Saturation field of competing exchange on a partly diamond-decorated trellis lattice, J = (1, 0.5, −1, 1)

Spins 1/2 sit on the infinite trellis lattice with each bond of one kind replaced by a bonded pair of sites, each joined to both its ends. Its 2D cell has six sites (A1, A2, B1 to B4), and A1(1,0) is A1 shifted by (1,0) cells. Each cell's 13 bonds form four symmetry classes:
class 1, J₁ = 1: A1–A1(1,0), A2–A2(1,0) (original bonds, making chains)
class 2, J₂ = 0.5: A1–B1, A1–B2, A1–B3, A1–B4, A2–B1(−1,0), A2–B2, A2–B3(−1,0), A2–B4 (making one-dimensional strands)
class 3, J₃ = −1: B1–B3, B2–B4 (making dimers)
class 4, J₄ = 1: A1–A2(0,1) (original bonds, making dimers)
H = Σ J Sᵢ·Sⱼ − h Σ Sᶻᵢ counts each bond once, with ħ = 1. Bound h*, the least h at which the fully polarized state is a ground state.

Bounds are rounded outwards (lower ones down, upper ones up), and a tiny safety margin can shift even round values. Gaps come from the printed bounds.

Let p₁, p₂, p₃, p₄ average the singlet projector Π = 1/4 − S·S by class, and n average ν = 1/2 − Sᶻ. A cell's energy exceeds the polarized state's by −2p₁ − 4p₂ + 2p₃ − p₄ + 6hn. Since 0 ≤ Πᵢⱼ ≤ νᵢ + νⱼ, and the antiferromagnetic couplings sum to 5 at A1 and 1 at B1, h* ≤ 5.

Give a magnon, or one flipped spin, the amplitudes u = 7, −7, −1, 0, −1, 0 on A1, A2, B1, B2, B3, B4, changing sign with each step along the first axis. A bond's Π is then (Δu)²/2, and by class Σ(Δu)² is 2 × 14² = 392, 4 × 7² + 4 × 8² = 452, 0 and 196. So h* ≥ (392 + 0.5 × 452 + 196)/(2 × 100) = 407/100 = 4.07.

A search for compact bound states of two, three or four magnons found none that beats one magnon.

Spread the coefficients of −2p₁ − 4p₂ + 2p₃ − p₄ + 6hn over a cluster to make an operator W, perhaps with added terms whose weights cancel over equivalent places. If W ≥ 0, then summing its symmetry copies shows that no state lies below the polarized one, so h* ≤ h. Here are two of 24 clusters tried with tuned weights, each the best trade-off of bound and simplicity in its size range:
I, A1 with four of its seven neighbours: A1, B1, B3, A2(0,1), A1(−1,0)
II, A1 with four of its seven neighbours and four further sites: A1, B1, B2, B3, B4, A2, A2(1,0), A1(0,−1), A1(1,−1)
The table has the best h at which a search by Newton's method certified each, to 0.001, with the number of free weights in brackets.
cluster | sites | equal weights | tuned weights | added pair terms | added three-site terms | gap relative to 4.070 | seconds
I | 5 | 6.111 | 4.138 (2) | none free | none free | 1.7% | 0.6
II | 9 | 4.698 | 4.071 (4) | 4.071 (8) | 4.071 (16) | 0.025% | 2

At h = 4.08, number the sites of II from 1 to 9 and share out these weights evenly:
Π, class 1, total −2: −2 over 6–7; 0 over 8–9
Π, class 2, total −4: −2 over 1–2, 1–3, 1–4, 1–5; −2 over 2–7, 3–6, 4–7, 5–6
Π, class 3, total 2: 2 over 2–4, 3–5
Π, class 4, total −1: −1 over 6–8, 7–9
ν, A sites, total 8.16: 1.075 over 1; 6.078 over 6, 7; 1.007 over 8, 9
ν, B sites, total 16.32: 16.32 over 2, 3, 4, 5
With 1 to 6 flipped spins, W's lowest levels are 0.0038, 0.013, 0.30, 1.3, 5.3, 9.7, and no other sector of flipped spins goes below the least of them. Interval Cholesky factorization proves W ≥ 0.0037 outside the polarized state, where it vanishes, so h* ≤ 4.08. The table's 4.071 comes from a separate certificate at that h, with the weights tuned to seven decimals.

The best upper bound is the table's entry for II with tuned weights, whose certificate isn't printed. So 4.070 ≤ h* ≤ 4.071. The two sides are only 0.001 apart.